Particular solutions in a notched heptagon

The vertices are A(0, 0), B(7, 0), C(6, 3), D(7, 4), E(5, 5), F(2, 4) and G(0, 2), anticlockwise. Enclose the lowest eigenvalues of the continuum −∇² with hard walls.

Bounds are rounded outwards (lower ones down, upper ones up), and the relative error ε is rounded up.

In polar coordinates about a corner, with θ = 0 on the next side and continuous across the polygon, write [ν] = J_ν(0.901r) sin νθ. If ν is a multiple of 180°/angle, this vanishes on both adjacent sides. The sum u of the terms below solves −∇²u = 0.901²u exactly, and is fitted to be small on the walls. Every fit starts from an accurate finite-element estimate of the level.

corner | angle | terms | r, θ at (3.5, 2) | value there
A | 90° | 0.59[2] | 4.031, 29.7° | 0.224
B | 71.57° | −0.74[2.515] | 4.031, 41.8° | −0.326
C | 243.43° | 1[0.739] − 0.39[1.479] − 0.6[2.218] + 0.17[2.958] | 2.693, 156.8° | 0.645
D | 71.57° | −1.09[2.515] | 4.031, 56.3° | −0.309
E | 135° | 0.32[4/3] + 0.11[8/3] | 3.354, 45.0° | 0.159
F | 153.43° | 0.73[1.173] + 0.12[2.346] + 0.22[3.519] | 2.500, 81.9° | 0.373
G | 135° | 0.44[4/3] − 0.23[8/3] | 3.500, 90.0° | 0.235

side | u at its midpoint, corner by corner | proved bound on its size along the side
AB | −0.105 + 0.055 − 0.024 + 0.026 + 0.074 = 0.026 | 0.034
BC | −0.063 + 0.307 + 0.037 − 0.133 − 0.128 = 0.020 | 0.033
CD | −0.154 + 0.140 + 0.055 + 0.037 − 0.100 = −0.022 | 0.024
DE | −0.177 + 0.081 + 0.132 + 0.048 − 0.066 = 0.018 | 0.030
EF | −0.0002 − 0.114 + 0.430 − 0.341 + 0.059 ≈ 0.034 | 0.036
FG | 0.170 + 0.055 − 0.120 − 0.106 + 0.024 = 0.023 | 0.036
GA | 0.044 − 0.323 + 0.236 − 0.043 + 0.113 = 0.027 | 0.028

On the disc of radius 2 about (3.5, 2), the angular mean of u is 1.001 J₀(0.901r), whose square integrates to 1.001²π×2²(J₀² + J₁²), with J₀ = 0.339 and J₁ = 0.582 at the rim. So ‖u‖ ≥ 2.38. Then ε = (wall maximum)√area/‖u‖ ≤ 0.036√26.5/2.38 ≤ 0.078, and Moler–Payne puts a level between 0.901²/(1 ± ε), in [0.753, 0.881]. It is λ₁, since finite elements prove λ₂ ≥ 1.67. Longer sums, with the wavenumber refitted, give:

terms | relative error ε | lower | upper | time
16 | 0.040 | 0.787 | 0.854 | 0.2 s
24 | 0.018 | 0.807 | 0.837 | 0.3 s
32 | 0.00037 | 0.82158 | 0.82219 | 0.3 s
40 | 7.9×10⁻⁵ | 0.82182 | 0.82196 | 0.4 s
48 | 8.3×10⁻⁶ | 0.821878 | 0.821892 | 0.5 s

With one corner left out and all 32 terms placed at the others, ε is 0.21 without C (ν = 0.739), 0.031 without F (ν = 1.173), 0.019 without E (ν = 4/3), 0.014 without G (ν = 4/3), 0.0015 without B (ν = 2.515), 0.00098 without A (ν = 2) and 0.00066 without D (ν = 2.515).

Higher levels are enclosed in the same way, and numbered by finite-element bounds on their neighbours.

level | the one before ≤ | the next ≥ | ε, 48 terms | enclosure
2 | 0.822 | 2.26 | 2.7×10⁻⁵ | 1.688754 to 1.688846
3 | 1.69 | 2.86 | 1.5×10⁻⁵ | 2.280837 to 2.280906
4 | 2.29 | 3.44 | 6.4×10⁻⁵ | 2.90415 to 2.90453